Temple's bound with a proved gap for a C₈H₈ non-Kekulé diradical with one square in the Hubbard model

The molecule is C₈H₈, with the SMILES [CH2]C=CC1=CC([CH2])=C1. Its eight carbons, numbered in that order, have one π orbital each, and the eight bonds are 1–2–…–7, 4–8 and 6–8. The Hamiltonian is H = −t Σ hᵢⱼ + U Σ nᵢ↑nᵢ↓, where hᵢⱼ = Σσ (c†ᵢσ cⱼσ + h.c.) hops along a bond. Here t = 1 and U = 0.75, so energies are in units of t.

With eight π electrons and total spin 0, this finite lattice model has 1,764 multiplets, with energies E₀ ≤ E₁ ≤ …. We bound E₀ from both sides, using only products of the Hamiltonian with vectors.

Bounds are rounded outwards: lower ones (including Temple's ρ) down, and upper ones (the mean energies) up. Differences and percentages come from the printed numbers.

Temple's inequality says that a state with mean energy m and variance σ² gives E₀ ≥ m − σ²/(ρ − m), provided that m < ρ ≤ E₁. It follows from ⟨(H − E₀)(H − ρ)⟩ ≥ 0. A Ritz value for E₁ is an upper bound, so it can't serve as ρ. But the repulsion is positive, so no level Eⱼ falls as U grows, and at U = 0 all are known. The Hückel levels are ±2.2725, ±1.4924, ±0.7801 and 0 (twice). Listing their occupations from the lowest up, the free singlets begin:

level | occupations | energy
E₀–E₂ | 22211, 2222, 22202 | −9.0900
E₃–E₆ | 222101, 222011, 22112, … | −8.3099
E₇–E₁₀ | 2221001, 2220101, 21212, … | −7.5976
E₁₁–E₁₆ | 222002, 221111, 221201, … | −7.5298
E₁₇–E₃₀ | 22210001, 22201001, 2220011, … | −6.8175

The free E₁ gives ρ = −9.090, but at U = 0.75 the best trial state has m = −7.747255, which is above it. So start from E₁₇ ≥ −6.818 and raise U in steps, with the start and the steps planned from the numerical low spectrum up to the final U. Eⱼ ≥ x means that at most j levels lie below x, so finding i of them in a window under x leaves at most j − i below the window, there and at all larger U. Residuals verify each value to 10⁻⁴ (0.02 s in all, without the planning).

U | known | eigenvalues found below that | conclusion
0.25 | E₁₇ ≥ −6.818 | −6.8931, −6.9253, −6.9958, −6.9977, −7.0078, −7.0579, −7.0631, −7.0667, −7.1001, −7.1752 | E₇ ≥ −7.176
0.5 | E₇ ≥ −7.176 | −7.2113, −7.2284, −7.3311, −7.4826 | E₃ ≥ −7.483
0.75 | E₃ ≥ −7.483 | −7.4994, −7.6286 | E₁ ≥ −7.629

So ρ = −7.629 is valid at U = 0.75, whereas such a chain from E₃ or E₇ is estimated to end near −8.38 or −8.00. The trial states are Lanczos vectors grown from the best combination of the three lowest free singlets, which has Σ⟨nᵢ↑nᵢ↓⟩ = 1.918, and so m ≈ −9.0900 + 0.75×1.918. The tridiagonal matrix begins with −7.65, −2.84, −1.99, 0.14, 1.24 on its diagonal and 0.61, 2.11, 2.84, 3.85 beside it. Lehmann's bound is Temple's for the vector of the same Krylov space that makes it highest. Widths are shares of the 0.0961 that m gains in all.

Lanczos steps | m ≥ E₀ | σ² | ρ − m | Temple | width | Lehmann | width
0 | −7.6512 | 0.370 | 0.0222 | −24.4 | 17429% | −24.4 | 17429%
1 | −7.726 | 0.0680 | 0.097 | −8.43 | 733% | −8.33 | 629%
2 | −7.7409 | 0.0231 | 0.1119 | −7.95 | 218% | −7.89 | 155%
3 | −7.744 | 0.00881 | 0.115 | −7.821 | 80% | −7.795 | 53%
4 | −7.746 | 0.00361 | 0.117 | −7.777 | 32% | −7.765 | 20%
6 | −7.74688 | 0.000987 | 0.11788 | −7.7553 | 8.8% | −7.7512 | 4.5%
8 | −7.7471 | 0.000249 | 0.1181 | −7.7493 | 2.3% | −7.7483 | 1.2%
10 | −7.747234 | 0.0001014 | 0.118234 | −7.74810 | 0.90% | −7.74759 | 0.37%
12 | −7.747255 | 0.0000156 | 0.118255 | −7.74739 | 0.14% | −7.747329 | 0.077%

Taking E₀ ≈ −7.747255, after two steps the upper bound is off by 0.0064 and Temple's by 0.20. The inequality allows the admixed states to sit at ρ, 0.118 above E₀, while their typical excitation energy σ²/(m − E₀) is 0.0231/0.0064 ≈ 3.6. Temple's last bound is −7.74739, and Lehmann's best gives −7.747329 ≤ E₀ ≤ −7.747255. This singlet is nondegenerate, with the next at least 0.118255 higher.